What the relaxed density matrices get wrong: the molecule C₂H₂S₂ (SMILES SC#CS) with its C2–C3 bond stretched to 1.65 Å, in 3-21G

The molecule C₂H₂S₂ (SMILES SC#CS, with its heavy atoms numbered from the left), with its C2–C3 bond stretched from 1.21 to 1.65 Å. Its nuclei are fixed at these points, in Å:
S1 0.043 2.498 0.06
C2 −0.088 0.82 −0.017
C3 0.088 −0.82 −0.017
S4 −0.043 −2.498 0.06
H5 −0.894 2.748 −0.864
H6 0.894 −2.748 −0.864
We keep 22 electrons in 36 localized RHF/3-21G orbitals, and freeze 24 core electrons. Filled in Hartree–Fock: 1 = sp(S1), 2 = p(S1), 3 = σ(S1–C2), 4 = σ(S1–H5), 5 = σ(C2–C3), 6 = π(C2–C3), 7 = π′(C2–C3), 8 = σ(C3–S4), 9 = sp(S4), 10 = p(S4), 11 = σ(S4–H6). Empty: 12 = σ*(S1–C2), 13 = σ*(S1–H5), 14 = σ*(C2–C3), 15 = π*(C2–C3), 16 = π*′(C2–C3), 17 = σ*(C3–S4), 18 = σ*(S4–H6). Outer (empty, and beyond the valence shells): 19–22 = s, px, py, pz on S1; 23–26 = s, px, py, pz on C2; 27–30 = s, px, py, pz on C3; 31–34 = s, px, py, pz on S4; 35 = s on H5; 36 = s on H6.

H is the Hamiltonian in these orbitals, defined by its integrals rounded to doubles, and E₀ is its lowest singlet energy, in this finite basis and not the continuum. Energies are in millihartree, measured from the Hartree–Fock energy, rounded to −867.28675 hartree. Hartree–Fock means the solution that our iterations reach, which need not be the lowest. Bounds are proved, rounding errors included, and other numbers are only computed. The bounds are rounded outwards, and the windows between them come from the printed numbers. A solve can stop short of its optimum, usually by under 0.1 millihartree, so two solves of the same program can differ slightly.

A lower bound L comes from a semidefinite program that writes H − L as a sum of squares, plus terms that vanish at this electron number and spin. The P, Q and G conditions supply the squares O†O in which O is a sum of terms a_p a_q (P), of terms a†_p a†_q (Q), or of terms a†_p a_q and a constant (G). The T2′ condition supplies (C + u)†(C + u) + (C + v)(C + v)†, whose three-body parts cancel. Here C is a sum of cubic terms a†_p a_q a_r, and u and v are sums of single annihilators. The T1 condition supplies C†C + CC† with C a sum of terms a_p a_q a_r. For a singlet, T1 and T2′ each split by the spin of C, into a doublet and a quartet part. The quartet part of T2′ has no u or v, so it is plain T2. The dual program minimizes the energy over one- and two-electron density matrices that give the vanishing terms a zero mean and no allowed square a negative one. No real state need have these relaxed density matrices. A square's mean is a quadratic form in its coefficients, so each condition says that this form's matrix has no negative eigenvalue. To write it, we normal-order the terms with respect to Hartree–Fock, and count distinct products of spin-orbital operators as orthonormal.

An upper bound comes from a trial state, for which we try two or more choices of orbitals and starting point, suggested by a rough solve with the whole T2′ doublet, and keep the most promising. Apart from the bound, we compute the state's second-order perturbation correction, from a random sample of its terms if there are too many to sum. After the rough solve, each solve starts near the trial state's density matrices or from an earlier solution, so a relaxed value that hardly affects the lower bound can stay too close to the trial state's.

A selected-CI trial state of about 1.8 million determinants in localized orbitals gives E₀ ≤ −375.8, and second-order perturbation theory would lower its energy by 11.3. In the tables of lower bounds, each row adds its own conditions to P, Q and G. T2′ there means its doublet part. Some rows restrict the index triples pqr of C, but not u and v. Occupied means filled in Hartree–Fock, and outer orbitals are the empty ones beyond the valence shells. Before the bound comes the lowest eigenvalue of the added matrix at the relaxed density matrices of P, Q and G, in thousandths. A negative eigenvalue is a violation, and any above −0.05 is shown as 0.
conditions | T2′ triples | lowest eigenvalue | E₀ ≥ | window
(a) P, Q and G alone | 0 | – | −523.8 | 148.0
(b) T1 | – | −31.2 | −490.4 | 114.6
(c) T2′ with at most one outer index | 23328 | −70.9 | −414.6 | 38.8
(d) T2′ in full | 46656 | −72.4 | −397.1 | 21.3

To see how each relaxation gets below the truth, we compare its density matrices with the trial state's, which are themselves only approximate. Write H as its Hartree–Fock energy plus the Fock operator and the repulsion, both normal-ordered with respect to Hartree–Fock. The class (pq|rs) holds the repulsion's terms that move one electron from q to p and another from s to r, and their adjoints, where f is a filled spin orbital and e an empty one. These are their means.
part of H | trial state | (a) | (b) | (c) | (d)
Fock operator | 545.3 | 817.4 | 786.5 | 673.2 | 639.5
(fe|fe), double excitations | −632.8 | −905.2 | −844.0 | −713.9 | −679.2
(fe|ef), exchange between a hole and a particle | 191.1 | 301.3 | 276.5 | 226.1 | 213.1
(ff|ee), attraction between a hole and a particle | −717.8 | −1814.0 | −1611.4 | −957.8 | −860.0
(ff|ff), scattering of two holes | 186.3 | 640.8 | 555.5 | 262.4 | 226.1
(ee|ee), scattering of two particles | 195.2 | 656.0 | 557.6 | 276.2 | 237.6
(ff|fe), a hole making a particle–hole pair | −56.0 | −91.8 | −91.3 | −72.4 | −69.1
(ee|fe), a particle making a particle–hole pair | −87.2 | −128.2 | −119.5 | −108.4 | −105.0
total, before rounding | −375.8 | −523.7 | −490.2 | −414.5 | −397.1

The Fock operator charges for moving electrons. These are the changes in occupation from Hartree–Fock, in thousandths, for some of the orbitals.
orbital | trial state | (a) | (b) | (c) | (d)
1 sp(S1) | −21 | −43 | −41 | −30 | −29
2 p(S1) | −20 | −54 | −52 | −33 | −28
3 σ(S1–C2) | −34 | −52 | −49 | −42 | −41
4 σ(S1–H5) | −31 | −48 | −47 | −38 | −38
5 σ(C2–C3) | −59 | −71 | −71 | −68 | −69
6 π(C2–C3) | −247 | −329 | −322 | −288 | −280
8 σ(C3–S4) | −34 | −52 | −49 | −42 | −41
12 σ*(S1–C2) | 35 | 78 | 75 | 48 | 45
13 σ*(S1–H5) | 30 | 53 | 53 | 38 | 36
14 σ*(C2–C3) | 57 | 102 | 100 | 72 | 70
15 π*(C2–C3) | 257 | 303 | 307 | 288 | 292
16 π*′(C2–C3) | 247 | 292 | 294 | 278 | 281
17 σ*(C3–S4) | 35 | 78 | 75 | 48 | 45
19 outer s(S1) | 6 | 15 | 12 | 10 | 8
20 outer px(S1) | 6 | 12 | 10 | 9 | 8
23 outer s(C2) | 2.5 | 5.5 | 5.3 | 4.4 | 3.3
24 outer px(C2) | 5.2 | 8.8 | 8.5 | 7.8 | 6.5
35 outer s(H5) | 1.7 | 3.8 | 4.0 | 3.0 | 2.1

Next we sort the amplitudes ⟨a†_a↑ a†_b↓ a_j↓ a_i↑⟩ of the double excitations by their size in the trial state. The entries are the sums of their squares, in thousandths.
size (leaving out those under 0.0003) | number | trial state | (a) | (b) | (c) | (d)
over 0.03 | 21 | 139 | 181 | 169 | 144 | 143
0.01 to 0.03 | 166 | 37.9 | 93.1 | 73.3 | 49.8 | 45.4
0.003 to 0.01 | 904 | 24.0 | 88.0 | 66.1 | 37.3 | 31.6
0.001 to 0.003 | 2868 | 8.85 | 65.2 | 43.5 | 16.9 | 13.7
0.0003 to 0.001 | 7290 | 2.30 | 32.0 | 18.2 | 5.35 | 4.18

Last, in each class, some of the single means that P, Q and G get most wrong. Each is of a†_p↑ a†_r↓ a_s↓ a_q↑, normal-ordered and in thousandths, and comes after its coefficient (pq|rs) in H.

Double excitations:
p,q,r,s | (pq|rs) | trial state | (a) | (b) | (c) | (d)
2,19,2,19: p(S1), outer s(S1), p(S1), outer s(S1) | 39 | −22.8 | −45.8 | −39.2 | −28.3 | −24.7
3,16,3,16: σ(S1–C2), π*′(C2–C3), σ(S1–C2), π*′(C2–C3) | 26 | −10.6 | −31.0 | −21.8 | −13.1 | −11.5
5,12,5,17: σ(C2–C3), σ*(S1–C2), σ(C2–C3), σ*(C3–S4) | −5 | 1.4 | 28.5 | 16.4 | 2.4 | 2.0
6,14,6,14: π(C2–C3), σ*(C2–C3), π(C2–C3), σ*(C2–C3) | 28 | −22.7 | −44.8 | −30.3 | −27.6 | −27.0
7,14,7,14: π′(C2–C3), σ*(C2–C3), π′(C2–C3), σ*(C2–C3) | 29 | −27.7 | −52.2 | −36.7 | −32.8 | −32.3
7,18,10,16: π′(C2–C3), σ*(S4–H6), p(S4), π*′(C2–C3) | 6 | −4.5 | −24.8 | −15.8 | −6.4 | −6.2

Exchange between a hole and a particle:
p,q,r,s | (pq|rs) | trial state | (a) | (b) | (c) | (d)
2,16,15,2: p(S1), π*′(C2–C3), π*(C2–C3), p(S1) | 19 | 1.2 | 6.9 | 4.9 | 2.0 | 1.4
6,15,16,7: π(C2–C3), π*(C2–C3), π*′(C2–C3), π′(C2–C3) | −73 | −38.1 | −49.8 | −44.7 | −38.3 | −38.2
6,16,16,6: π(C2–C3), π*′(C2–C3), π*′(C2–C3), π(C2–C3) | 18 | 28.7 | 15.1 | 20.9 | 28.1 | 30.0
7,15,15,7: π′(C2–C3), π*(C2–C3), π*(C2–C3), π′(C2–C3) | 15 | 31.4 | 16.2 | 22.9 | 30.5 | 32.6

Attraction between a hole and a particle:
p,q,r,s | (pq|rs) | trial state | (a) | (b) | (c) | (d)
6,6,15,15: π(C2–C3), π(C2–C3), π*(C2–C3), π*(C2–C3) | 413 | −56.8 | −84.4 | −77.5 | −65.2 | −65.0
6,6,16,16: π(C2–C3), π(C2–C3), π*′(C2–C3), π*′(C2–C3) | 394 | −22.1 | −37.4 | −39.5 | −23.8 | −23.4
7,7,15,15: π′(C2–C3), π′(C2–C3), π*(C2–C3), π*(C2–C3) | 392 | −22.4 | −37.1 | −40.7 | −24.3 | −23.8
7,7,16,16: π′(C2–C3), π′(C2–C3), π*′(C2–C3), π*′(C2–C3) | 413 | −54.7 | −81.4 | −73.9 | −63.0 | −62.6

Scattering of two holes:
p,q,r,s | (pq|rs) | trial state | (a) | (b) | (c) | (d)
2,2,6,6: p(S1), p(S1), π(C2–C3), π(C2–C3) | 221 | 1.3 | 16.7 | 12.1 | 4.8 | 2.8
6,6,6,6: π(C2–C3), π(C2–C3), π(C2–C3), π(C2–C3) | 426 | 56.3 | 77.8 | 78.3 | 66.1 | 63.2
7,7,7,7: π′(C2–C3), π′(C2–C3), π′(C2–C3), π′(C2–C3) | 418 | 54.4 | 75.7 | 76.2 | 65.1 | 61.4
7,7,10,10: π′(C2–C3), π′(C2–C3), p(S4), p(S4) | 222 | 1.3 | 16.9 | 12.2 | 5.0 | 2.8

Scattering of two particles:
p,q,r,s | (pq|rs) | trial state | (a) | (b) | (c) | (d)
15,15,15,15: π*(C2–C3), π*(C2–C3), π*(C2–C3), π*(C2–C3) | 437 | 57.1 | 84.4 | 76.1 | 63.6 | 64.8
16,16,16,16: π*′(C2–C3), π*′(C2–C3), π*′(C2–C3), π*′(C2–C3) | 439 | 54.6 | 79.9 | 71.6 | 60.5 | 61.7

A hole making a particle–hole pair:
p,q,r,s | (pq|rs) | trial state | (a) | (b) | (c) | (d)
5,6,7,14: σ(C2–C3), π(C2–C3), π′(C2–C3), σ*(C2–C3) | 17 | −12.8 | −19.3 | −18.1 | −15.0 | −15.1
6,7,6,15: π(C2–C3), π′(C2–C3), π(C2–C3), π*(C2–C3) | 64 | −46.6 | −54.1 | −50.9 | −51.8 | −52.9

A particle making a particle–hole pair:
p,q,r,s | (pq|rs) | trial state | (a) | (b) | (c) | (d)
3,16,15,12: σ(S1–C2), π*′(C2–C3), π*(C2–C3), σ*(S1–C2) | −9 | 6.5 | 12.2 | 11.2 | 7.7 | 7.9
7,14,15,14: π′(C2–C3), σ*(C2–C3), π*(C2–C3), σ*(C2–C3) | 4 | 7.9 | 13.9 | 10.2 | 9.5 | 9.4

With P, Q and G alone, 15 of the 24 errors here that have a nonzero coefficient lower the energy. Over whole classes, that relaxation's errors are 272.1 in the Fock operator, −272.4 in the double excitations, 110.2 in the exchange, −1096.2 + 454.5 + 460.8 = −180.9 in the attraction and scattering together, and −35.8 − 41.0 = −76.8 in the last two classes.